Sums of squares for the gap of a 5-state chain with a matrix-product ground state

On an infinite chain with the states |0⟩, |1⟩, |2⟩, |3⟩, |4⟩, Ω has amplitudes ⋯A(s₁)A(s₂)⋯, where
A(0) = [[0,0,1], [1,0,0], [0,−1,0]]
A(1) = [[0,0,0], [1,0,0], [0,1,0]]
A(2) = [[1,0,0], [0,1,0], [0,0,−2]]
A(3) = [[1,0,0], [0,−1,0], [0,0,1]]
A(4) = [[0,0,0], [0,0,1], [−1,0,0]]
In H = Σhᵢ, each h = 3P₁ + 3P₂ + P₃ acts on 2 adjacent sites. The P's project on the spans of these vectors:
P₁: |10⟩ + |34⟩; |10⟩ + |11⟩ − |24⟩; |24⟩ + |42⟩ + |43⟩; |00⟩ + |01⟩ + |11⟩ − |43⟩; |10⟩ − |11⟩ − |34⟩ + |42⟩
P₂: |13⟩ + |31⟩; |02⟩ + |03⟩ − |13⟩ + |30⟩; |03⟩ + |13⟩ − |20⟩ − |21⟩; |03⟩ − |13⟩ − |20⟩ − |44⟩; |12⟩ − |13⟩ + |21⟩ + |44⟩; |03⟩ − |12⟩ − |13⟩ + |21⟩ − |30⟩ + |44⟩
P₃: |23⟩ − |32⟩; |04⟩ + |33⟩ − |41⟩; |14⟩ + |40⟩ + |41⟩; |04⟩ + |22⟩ + |23⟩ − |33⟩ + |41⟩; |04⟩ + 2|14⟩ + |23⟩ − |40⟩
Bound the bulk gap Δ.

All bounds are rounded outwards (lower ones down, upper ones up). The percentage after “at least” comes from the printed bounds, and is rounded down.

The entries of A(s₁)A(s₂) give the 2-site states that occur in Ω:
(1,1): −|04⟩ + |22⟩ + |23⟩ + |32⟩ + |33⟩
(1,2): −|00⟩ + |01⟩
(1,3): −2|02⟩ + |03⟩ + |20⟩ + |30⟩
(2,1): |02⟩ + |03⟩ + |12⟩ + |13⟩ + |20⟩ + |21⟩ − |30⟩ − |31⟩ − |44⟩
(2,2): |22⟩ − |23⟩ − |32⟩ + |33⟩ − |40⟩ + |41⟩
(2,3): |00⟩ + |10⟩ + |24⟩ − |34⟩ − 2|42⟩ + |43⟩
(3,1): −|00⟩ − |01⟩ + |10⟩ + |11⟩ + 2|24⟩ − |34⟩ − |42⟩ − |43⟩
(3,2): −|02⟩ + |03⟩ + |12⟩ − |13⟩ + 2|20⟩ − 2|21⟩ − |30⟩ + |31⟩
(3,3): −|04⟩ + |14⟩ + 4|22⟩ − 2|23⟩ − 2|32⟩ + |33⟩ − |40⟩
They span 9 of 25 dimensions. Products of length 2 span all 3×3 matrices and 3 sites have exactly 9 zero-energy states. So on any longer stretch those differ only by their end indices, and Ω is the infinite chain's only one.

The transfer map E(X) = ΣA(s)XA(s)ᵀ is [[2,0,1], [2,2,1], [1,2,5]] on X₁₁,X₂₂,X₃₃ and [[0,0,1], [0,−3,−1], [0,−1,−1]] on X₁₂,X₂₃,X₃₁ (likewise transposed). From x²(x − 6)(x² + 4x + 2)²(x² − 3x + 3) = 0 its top eigenvalue is λ = 6, with left eigenvector L = diag(1, 1, 2) and right R = diag(2, 3, 8). The next in modulus is −3.41, so the correlation length is 1.77.

One site has density matrix [[16,−4,0,0,0], [−4,8,0,0,0], [0,0,69,−33,0], [0,0,−33,21,0], [0,0,0,0,12]]/126. A single mode Σₓe^(ikx)(Oₓ − ⟨O⟩)Ω is orthogonal to Ω, so Δ is at most its energy f/S, where f and S are the Fourier sums over all x of ⟨O₀†HOₓ⟩ and of the connected Cₓ = ⟨O₀†Oₓ⟩. The 9 best distinct bounds from the |s⟩⟨t|, with k the best multiple of π/2 or π/3 for each O:
O | ⟨O⟩ | C₀, C₁, C₂ | f | k | S | Δ ≤
|0⟩⟨2| | 0 | 23/42, −13/378, 103/4536 | 1.12 + 0.318 cos k | π | 0.731 | 1.10
|0⟩⟨3| | 0 | 1/6, 0, 5/1512 | 0.361 + 0.102 cos k | π | 997/5292 | 1.38
|2⟩⟨0| | 0 | 8/63, −13/378, 103/4536 | 0.2357 + 0.02665 cos k | π | 0.3105 | 0.674
|2⟩⟨1| | 0 | 4/63, −5/378, 1/126 | 0.130 − 0.00335 cos k | π | 671/5292 | 1.06
|2⟩⟨2| | 23/42 | 437/1764, 20/441, 2/147 | 0.561 − 0.0750 cos k | 0 | 0.372 | 1.31
|2⟩⟨3| | −11/42 | 173/1764, 10/441, 1/147 | 0.221 − 0.0107 cos k | 0 | 0.160 | 1.32
|2⟩⟨4| | 0 | 2/21, −2/63, 61/2268 | 0.1767 + 0.04931 cos k | π | 127/441 | 0.443
|4⟩⟨2| | 0 | 23/42, −2/63, 61/2268 | 1.4633 + 0.45623 cos k | π | 653/882 | 1.37
|4⟩⟨3| | 0 | 1/6, −1/189, 17/2268 | 0.457 + 0.135 cos k | π | 3/14 | 1.51
Optimizing a plane wave of one tensor B that replaces the A's on 1, 2, 3 sites (36, 180, 900 parameters, 8 s) gives Δ ≤ 0.138, 0.107, 0.102 at k = π.

Lower bounds. Let εₘ be the least nonzero level of m consecutive terms with open ends. Terms more than 1 apart commute, so their products are ≥ 0, and ‖h‖ ≤ 3. Squaring the block and adding its translates, as Knabe did, then gives Δ ≥ (mεₘ − 3)/(m − 1), which no length below makes positive. More flexibly, a semidefinite program makes Σᵢⱼhᵢhⱼ/(m − |i − j|) − γΣhᵢ/m + Y⊗1 − 1⊗Y ≥ 0 on the block, where Y acts on the excited states of m − 1 terms, within each class of strings that they connect. Over all translates Y cancels and only distant products are missing, so H² ≥ γH and Δ ≥ γ.
m | largest matrix | εₘ ≥ | unknowns in Y | γ | seconds
2 | 42 | 0.1482 | 51 | fails (≈ −1.2) | 0.09
3 | 209 | 0.1538 | 2301 | fails (≈ −0.0056) | 7

So Δ ≤ 0.102, and none of these lower bounds is positive. The level ε₃ exceeds Δ by at least 50%. A ring of 6 sites has gap 0.108 (uncertified), but these bounds are for the infinite chain.